Four charged spinless bosons on a sphere around a monopole

Four charged spinless bosons move on a continuous sphere of radius R = 1 bohr, pierced evenly by two flux quanta (all Landau levels, no Zeeman term). In units of R and ħ²/mR², and with kinetic momenta π, H = Σ½πᵢ² + ΣV over six pairs, with V = 1/r along the chord r. E is the lowest level with L = 2.

Bounds are rounded outwards (lower ones down, upper ones up); a tiny safety margin can shift even round values. Gaps come from the printed numbers.

Shells l = 1, 2, 3, 4, … have energies 0.5, 2.5, 5.5, 9.5, … This symmetry first occurs in the configuration (1)⁴, and has 1, 2, 4, 2, 2, 5, 2, … multiplets at kinetic energies 2, 4, 6, 7, 8, 9, 10, … So r ≤ 2 gives E ≥ 2 + 6 × 0.5 = 5.

In Legendre polynomials 1/r = ΣPₖ and r = 4/3 − (4/5)P₁ − (4/21)P₂ − (4/45)P₃ − … By exchange symmetry and angular momentum J, that state and the first of some other symmetries have these numbers of pairs.
pair | J | ⟨1/r⟩ = ⟨P₀⟩ + ⟨P₁⟩ + … | ⟨r⟩ | L = 2 | L = 0 | L = 4 | L = 5
(1)², symmetric | 0 | 1 − 1/2 + 1/10 = 3/5 | 12/7 | 7/3 | 10/3 | 0 | 0
(1)², symmetric | 2 | 1 + 1/4 + 1/100 = 63/50 | 198/175 | 11/3 | 8/3 | 6 | 3
(1)(2), symmetric | 3 | 1 + 7/15 + 3/35 + 1/245 = 1144/735 | 416/441 | 0 | 0 | 0 | 3
For L = 2, first order is 2 + 1 × (1.4000 + 4.6200), so E ≤ 8.021. Bazley's V ≥ Π(ΠV⁻¹Π)⁻¹Π, with Π projecting on this configuration, puts 1/⟨r⟩ for ⟨1/r⟩, giving 2 + 1 × (1.3611 + 3.2407) ≈ 6.602, but the untouched levels start at 4, so only that much is proved.

Projecting V + c on all products under a kinetic cut leaves the others above cut − 6c. For example 1/(V + 3.2) ≈ 0.245 − 0.0420P₁ − 0.0297P₂ − 0.0223P₃ − … Against Rayleigh–Ritz there, relative to the Coulomb shift 5.37:
cut | multiplets | c | lower | upper | gap | time
6 | 3 | 0 | 6.000 | 7.654 | 31% | 10 ms
7 | 7 | 0 | 7.000 | 7.501 | 9.3% | 20 ms
11 | 18 | 0.6 | 7.142 | 7.431 | 5.4% | 60 ms
14 | 37 | 1.1 | 7.197 | 7.401 | 3.8% | 0.12 s
20 | 86 | 2.1 | 7.237 | 7.384 | 2.7% | 0.34 s
27 | 191 | 3.2 | 7.267 | 7.372 | 2.0% | 2.1 s
At the last cut c = 0 would give 7.220. Altogether 7.267 ≤ E ≤ 7.372. In the trial state's main configurations, the projected (and trial) state has weight 0.876 (0.852) in (1)⁴, 0.093 (0.107) in (1)³(2), 0.022 (0.027) in (1)²(2)², 0.003 (0.004) in (1)²(2)(3) and 0.003 (0.004) in (1)³(3), and its pairs average P₁ ≈ −0.139 (−0.146), P₂ ≈ −0.012 (−0.020) and P₃ ≈ −0.006 (−0.008).

The same method encloses those other symmetries' lowest levels.
symmetry | first in | first order | lowest level | against E
L = 0 | (1)⁴ | 2 + 1 × (2.0000 + 3.3600) ≈ 7.360 | [6.95, 7.08] | 0.187 to 0.422 below
L = 4 | (1)⁴ | 2 + 1 × (7.5600) ≈ 9.560 | [8.05, 8.22] | 0.678 to 0.953 above
L = 5 | (1)³(2) | 4 + 1 × (3.7800 + 4.6694) ≈ 12.449 | [10.69, 10.94] | 3.318 to 3.673 above